The best order of 6 unequal ions in a linear harmonic trap

6 classical particles move on the x axis: 5 of kind A (charge q = 3, trap energy 1.5x²) and 1 of kind B (charge q = 4, trap energy 2x²). A pair at distance r adds qq′/r. Find the order in the ground state, and enclose its energy E₀.

Bounds, including the cost of other orders, are rounded outwards (lower ones down, upper ones up), and the closest rival's energy down and its slack up. Percentages come from the printed bounds.

Clusters first. Write each trap energy as kx²/2. The k total 19, so Lagrange's identity bounds the trap energy below by Σ_pairs kk′r²/38, and each pair can be minimized alone.
pair | number | energy | best r | minimum
AA | 10 | (9/38)r² + 9/r | 2.668 | 5.0592
AB | 5 | (6/19)r² + 12/r | 2.668 | 6.7456
So E₀ ≥ 84.32. The sum of a triple's three such pair energies has the minimum (certified as below) AAA 16.934 (×10), ABA 20.533 (×10). Each pair lies in 4 triples, and dividing the total by 4 gives E₀ ≥ 93.66. The 15 clusters of 4, divided by 6, give 100.91. The 6 clusters of 5, divided by 4, give 106.59.

In a fixed order each pair energy is convex in x′ − x, so it lies above its tangent at trial positions, a constant force qq′/r². The particles then decouple. With G the net force on one from the others, minimizing kx²/2 − Gx gives E ≥ E_trial − Σ (kx − G)²/(2k) for that whole order. Take AAABAA at −3, −1.75, −0.65, 0.51, 1.73, 2.99. For each later particle, a row gives the distance, the pair energy and the force on that particle.
A₁ | 1.25, 7.2, 5.76 | 2.35, 3.82979, 1.63 | 3.51, 3.4188, 0.974 | 4.73, 1.90275, 0.402 | 5.99, 1.5025, 0.251
A₂ | 1.1, 8.18182, 7.438 | 2.26, 5.30973, 2.349 | 3.48, 2.58621, 0.743 | 4.74, 1.89873, 0.401
A₃ | 1.16, 10.34483, 8.918 | 2.38, 3.78151, 1.589 | 3.64, 2.47253, 0.679
B₄ | 1.22, 9.83607, 8.062 | 2.48, 4.83871, 1.951
A₅ | 1.26, 7.14286, 5.669
particle | G | kx | slack
A₁ | −9.017 | −9 | 4.8×10⁻⁵
A₂ | −5.171 | −5.25 | 0.0010
A₃ | −2.118 | −1.95 | 0.0047
B₄ | 2.228 | 2.04 | 0.0044
A₅ | 5.127 | 5.19 | 0.00066
A₆ | 8.951 | 8.97 | 6.0×10⁻⁵
The rows' pair energies sum to 17.85384 + 17.97649 + 16.59887 + 14.67478 + 7.14286, and the trap adds 37.14720. The minimum for AAABAA is therefore in [111.383, 111.395].

trial for AAABAA | lower | upper | gap/E₀
equal spacing 1.2 from −3, matched to the equilibrium | 110.1 | 111.6 | 1.3%
equilibrium rounded to 0.1 | 109.6 | 111.6 | 1.8%
equilibrium rounded to 0.01 | 111.383 | 111.395 | 0.011%
equilibrium rounded to 0.001 | 111.39321 | 111.39337 | 0.00014%
Measured from the final upper bound, the cluster bounds leave 24%, 16%, 9.4% and 4.3%.

The closest rival, AAAABA, taken at −3.01, −1.76, −0.67, 0.38, 1.57, 2.96, has the unbalanced forces 0.019, 0.014, −0.009, −0.054, 0.029, 0.022, so it can't go below its energy less its slack, 111.613 − 0.001 = 111.612. Certifying all 3 orders (up to reflection) at their equilibria, in interval arithmetic, took under 0.01 s.
rank | order | spacings | E, at least
1 | AAABAA | 1.25, 1.10, 1.17, 1.22, 1.26 | 111.39335
2 | AAAABA | 1.25, 1.09, 1.05, 1.19, 1.39 | 111.613
3 | AAAAAB | 1.25, 1.09, 1.04, 1.07, 1.32 | 112.161
The first equilibrium's energy is at most 111.39336. So 111.39335 ≤ E₀ ≤ 111.39336, and the ground state is AAABAA. Any inequivalent order costs at least 0.21 more, about 0.19% of E₀.